Cutting a C₂₂H₁₆ hydrocarbon with four hexagons into fragments: lower bounds in the extended Hubbard model

The molecule is C₂₂H₁₆, with the SMILES c1ccc(-c2ccc3c(-c4ccccc4)cccc3c2)cc1. Its 22 carbons, numbered in that order, have one π orbital each, and the 25 bonds are 1–2–…–15, 16–17–18–19–20, 21–22, 1–22, 4–21, 5–20, 8–19, 9–16 and 10–15. The Hamiltonian is H = −t Σ hᵢⱼ + U Σ nᵢ↑nᵢ↓ + V Σ (nᵢ − 1)(nⱼ − 1), where hᵢⱼ = Σσ (c†ᵢσ cⱼσ + h.c.) hops along a bond. Here t = 1, U = 6 and V = 1.5 on the bonds, so energies are in units of t.

We bound E₀, the lowest energy of this finite lattice model with 22 π electrons, using interacting pieces of at most six atoms.

Bounds are rounded outwards (lower ones down, upper ones up). Gaps and percentages come from the printed numbers.

From above, the best determinant found, which breaks spin symmetry with |n↑ − n↓| up to 0.83, gives −10.279 and a matrix-product state of bond dimension 300 gives E₀ ≤ −12.794, with a hopping energy of −22.5. For a lower bound, put xᵢ = nᵢ − 1 and qᵢ = xᵢ²/2. Since Σxᵢ = 0, the on-site terms equal 6Σqᵢ. If H is cut into pieces, E₀ is at least the sum of their lowest eigenvalues, each taken over all electron numbers N and spins S (Anderson's bound).

Start with the stars (an atom and its neighbours). Each term is shared equally among those of the 22 pieces that contain it. Like pieces share a row.

piece | how many | N, S | energy ≥
−(1/2)(h₁₂ + h₂₃) + 2(q₁ + q₂ + q₃) + (3/4)(x₁x₂ + x₂x₃) | 7 | 3, 1/2 | −0.8011
−(1/2)(h₂₃ + h₃₄) + 2(q₂ + q₃) + (3/2)q₄ + (3/4)(x₂x₃ + x₃x₄) | 8 | 3, 1/2 | −0.8479
−(1/2)(h₃₄ + h₄₅ + h₄,₂₁) + 2(q₃ + q₂₁) + (3/2)(q₄ + q₅) + (3/4)(x₃x₄ + x₄x₅ + x₄x₂₁) | 4 | 4, 1 | −1.1572
−(1/2)(h₅,₂₀ + h₁₉,₂₀) + (3/2)(q₅ + q₁₉) + 2q₂₀ + (3/4)(x₅x₂₀ + x₁₉x₂₀) | 1 | 3, 1/2 | −0.8916
−(1/2)(h₇₈ + h₈₉ + h₈,₁₉) + 2q₇ + (3/2)(q₈ + q₉ + q₁₉) + (3/4)(x₇x₈ + x₈x₉ + x₈x₁₉) | 2 | 4, 1 | −1.1971

So E₀ ≥ −7×0.8011 − 8×0.8479 − 4×1.1572 − 0.8916 − 2×1.1971 = −20.3055. The pieces' ground states disagree: ⟨h₇₈⟩ is 0.95 in {7, 8, 9, 19} but 1.36 in {6, 7, 8} (the symmetry-averaged trial state has 0.81), and ⟨q₈⟩ is 0.091 in {8, 9, 10, 16} but 0.199 in {7, 8, 9, 19} (the trial state has 0.114). Moving a little of a term to the piece where it contributes the higher energy raises the sum.

The next table tunes the shares, then adds a free-electron piece that spans the whole graph (its minimum is −Σ|one-electron levels|), and then lets overlapping pieces trade terms Sᵢ·Sⱼ, xᵢxⱼ and longer hops that cancel in the sum. A linking piece is a bond that those rings miss, with its neighbours if that makes at most six.

pieces | how many | atoms in each | equal | tuned | free piece | trades | gap/hopping energy | seconds
bonds | 25 | 2 | −37.93 | −37.75 | −26.90 | −26.90 | 63% | 3.3
stars | 22 | 3–4 | −20.31 | −16.13 | −16.13 | −15.97 | 14% | 5.5
connected triples | 34 | 3 | −22.46 | −18.74 | −18.48 | −18.47 | 25% | 13
hexagons with linking pieces | 6 | 6 | −16.64 | −14.88 | −14.87 | −14.72 | 8.6% | 33
connected sets of four | 53 | 4 | −21.97 | −15.48 | −15.48 | −15.03 | 9.9% | 78
bonds with all their neighbours | 25 | 4–6 | −19.52 | −15.02 | −15.02 | −14.60 | 8.0% | 87

For the bonds with all their neighbours, the three steps remove 67%, 0% and 6% of the equal shares' gap.

Here is a whole certificate on the hexagons with linking pieces, with the shares from the column “tuned” rounded. A piece's slack is its mean in the trial state less its bound.

piece | copies | N, S | energy ≥ | slack
−(h₁₂ + h₁,₂₂ + h₂₃ + h₂₁,₂₂) − 0.5(h₃₄ + h₄,₂₁) + 6(q₁ + q₂ + q₂₂) + 5.4(q₃ + q₂₁) − 0.9q₄ + 1.5(x₁x₂ + x₁x₂₂ + x₂x₃ + x₂₁x₂₂) + 0.2(x₃x₄ + x₄x₂₁) | 1 | 6, 0 | −2.896 | 0.079
−0.5(h₃₄ + h₄,₂₁ + h₅₆) − h₄₅ − 0.4h₅,₂₀ + 0.6(q₃ + q₂₁) + 6.9q₄ + 5.6q₅ + 0.8q₆ + 1.3(x₃x₄ + x₄x₂₁) + 1.5x₄x₅ + 0.9x₅x₆ + 0.8x₅x₂₀ | 1 | 6, 0 | −1.527 | 0.341
−0.5h₅₆ − 0.6(h₅,₂₀ + h₈,₁₉) − (h₆₇ + h₇₈ + h₁₉,₂₀) + 0.4q₅ + 5.2q₆ + 6(q₇ + q₂₀) + 3.4q₈ + 3.2q₁₉ + 0.6x₅x₆ + 0.7x₅x₂₀ + 1.5(x₆x₇ + x₇x₈ + x₁₉x₂₀) + 0.9x₈x₁₉ | 1 | 6, 0 | −3.087 | 0.654
−0.9h₈₉ − h₉,₁₀ − 0.6h₉,₁₆ − 0.4(h₁₀,₁₁ + h₁₀,₁₅) + 1.6q₈ + 6.4q₉ + 6q₁₀ + 0.4(q₁₁ + q₁₅) + 0.1q₁₆ + 1.6x₈x₉ + 1.5x₉x₁₀ + 0.9x₉x₁₆ + 1.1(x₁₀x₁₁ + x₁₀x₁₅) | 1 | 6, 0 | −1.989 | 0.536
−0.1h₈₉ − 0.4(h₈,₁₉ + h₉,₁₆) − (h₁₆,₁₇ + h₁₇,₁₈ + h₁₈,₁₉) + q₈ − 0.4q₉ + 5.9q₁₆ + 6(q₁₇ + q₁₈) + 2.8q₁₉ − 0.1x₈x₉ + 0.6(x₈x₁₉ + x₉x₁₆) + 1.5(x₁₆x₁₇ + x₁₇x₁₈ + x₁₈x₁₉) | 1 | 5, 1/2 or 7, 1/2 | −2.437 | 0.431
−0.6(h₁₀,₁₁ + h₁₀,₁₅) − (h₁₁,₁₂ + h₁₂,₁₃ + h₁₃,₁₄ + h₁₄,₁₅) + 5.6(q₁₁ + q₁₅) + 6(q₁₂ + q₁₃ + q₁₄) + 0.4(x₁₀x₁₁ + x₁₀x₁₅) + 1.5(x₁₁x₁₂ + x₁₂x₁₃ + x₁₃x₁₄ + x₁₄x₁₅) | 1 | 6, 0 | −2.988 | 0.088

So E₀ ≥ −2.896 − 1.527 − 3.087 − 1.989 − 2.437 − 2.988 = −14.924. The slacks add up to 2.129, which is this certificate's gap up to rounding, and 31% of that lies in the piece on {5, 6, 7, 8, 19, 20}. The best entry in the table of all the cuts gives −14.60 ≤ E₀ ≤ −12.794.